Hydrogen in a hard sphere with an electric field

In atomic units and without spin, H = ½p² − 1/r + 20z in the continuum ball r < 1, with ψ = 0 at its wall. Enclose E, the lowest level with L_z = 2. Levels are counted within that sector.

Bounds are rounded outwards (lower ones and floors down, upper ones up). Gaps come from the printed numbers.

Split off U = 20z, which is at least −20 in the ball. The rest separates, and local energies bound its first levels:
level | orbital | at least | with U = −20
1 | 3d | 14.96 | −5.04
2 | 4f | 22.89 | 2.89
3 | 5g | 32.03 | 12.03
4 | 4d | 39.31 | 19.31
5 | 6h | 42.37 | 22.37
6 | 5f | 52.39 | 32.39

Try f = r²(1 − r)Y(2, 2), where Y(ℓ, m) are normalized spherical harmonics with Condon–Shortley signs.
  zY(2, 2) = r[(√7/7)Y(3, 2)], and ⟨r⟩ = 7/10.
With ⟨½p²⟩ = 18 and ⟨1/r⟩ = 3/2, E ≤ 18 − 1.5 ≤ 16.50, and the variance is 162.4. Temple's bound E ≥ ⟨H⟩ − variance/(ρ − ⟨H⟩) needs a floor ρ under level 2 but above ⟨H⟩, and 2.89 is too low.

To raise it, replace U by sU − 20(1 − s), so that every level rises with s. A floor ρ for one level then stays valid at larger s. There, each negative root of (H − ρ)v = μ(H − ρ)²v in a basis gives a floor ρ + 1/μ for one of the levels below (Lehmann). With 105 polynomials, and each s chosen beforehand from their Ritz values:
s | floor used | new floors, from level 1 | seconds, given the matrices
0.45 | 32.39 for level 6 | 3.35, 11.66, 20.94, 28.06, 31.34 | 0.005
0.6 | 31.34 for level 5 | 5.88, 14.48, 23.87, 30.87 | 0.004
0.95 | 30.87 for level 4 | 11.37, 20.82, 30.59 | 0.004
1 | 30.59 for level 3 | 12.11, 21.70 | 0.004
With ρ = 21.70 as the floor for level 2, the single function f gives about 16.500 − 162.4/5.2, so E ≥ −15. Three orthogonal functions, each normalized, do better:
function | row of H | row of H² | coefficient
r²(1 − r)Y(2, 2) | 16.500, 6.876, 5.394 | 434.69, 815.19, 244.73 | 30
r²(1 − r)(r − 7/10)Y(2, 2) | 6.876, 46.357, 1.952 | 815.19, 3860.28, 238.61 | −7
r³(1 − r)Y(3, 2) | 5.394, 1.952, 26.125 | 244.73, 238.61, 1139.60 | −1
That mixture has ⟨H⟩ ≈ 13963.386/950 ≈ 14.698, ⟨H²⟩ ≈ 227791.26/950 ≈ 239.78 and variance 23.7, so 11.3 ≤ E ≤ 14.7.

Lehmann's lower bound is Temple's for the best mixture. Here it and Ritz's upper bound use polynomials in r, x, y and z that vanish at the wall, and Δ ≈ 9.59 is the distance to level 2.
degree | functions | Lehmann from 21.70 | Ritz | gap/Δ | seconds, given the matrices
3 | 1 | −15 | 17 | 3.3 | 0.003
4 | 3 | 11.3 | 13.2 | 0.20 | 0.005
5 | 6 | 12.00 | 12.28 | 0.029 | 0.003
6 | 10 | 12.093 | 12.127 | 0.0035 | 0.003
7 | 15 | 12.1102 | 12.1126 | 2.5e-4 | 0.003
9 | 28 | 12.1114547 | 12.1114622 | 7.8e-7 | 0.004
The first floor, 2.89, is below E itself.

The best function has ⟨z⟩ ≈ −0.265 (f has 0), and its largest weights are 0.7309 on Y(2, 2), 0.2409 on Y(3, 2), 0.0267 on Y(4, 2), 0.0014 on Y(5, 2) and 4.3e-5 on Y(6, 2) (uncertified).

Scaling the applied field:
factor | steps in s | level 2's floor before | after | lower | upper
0.1 | 1 | 20.89 | 22.88 | 14.9364 | 14.9365
0.3 | 1 | 16.89 | 22.79 | 14.6901 | 14.6902
0.7 | 2 | 8.89 | 22.33 | 13.5115 | 13.5116
1 | 4 | 2.89 | 21.70 | 12.1114 | 12.1115
1.3 | 4 | −3.11 | 20.81 | 10.3542 | 10.3543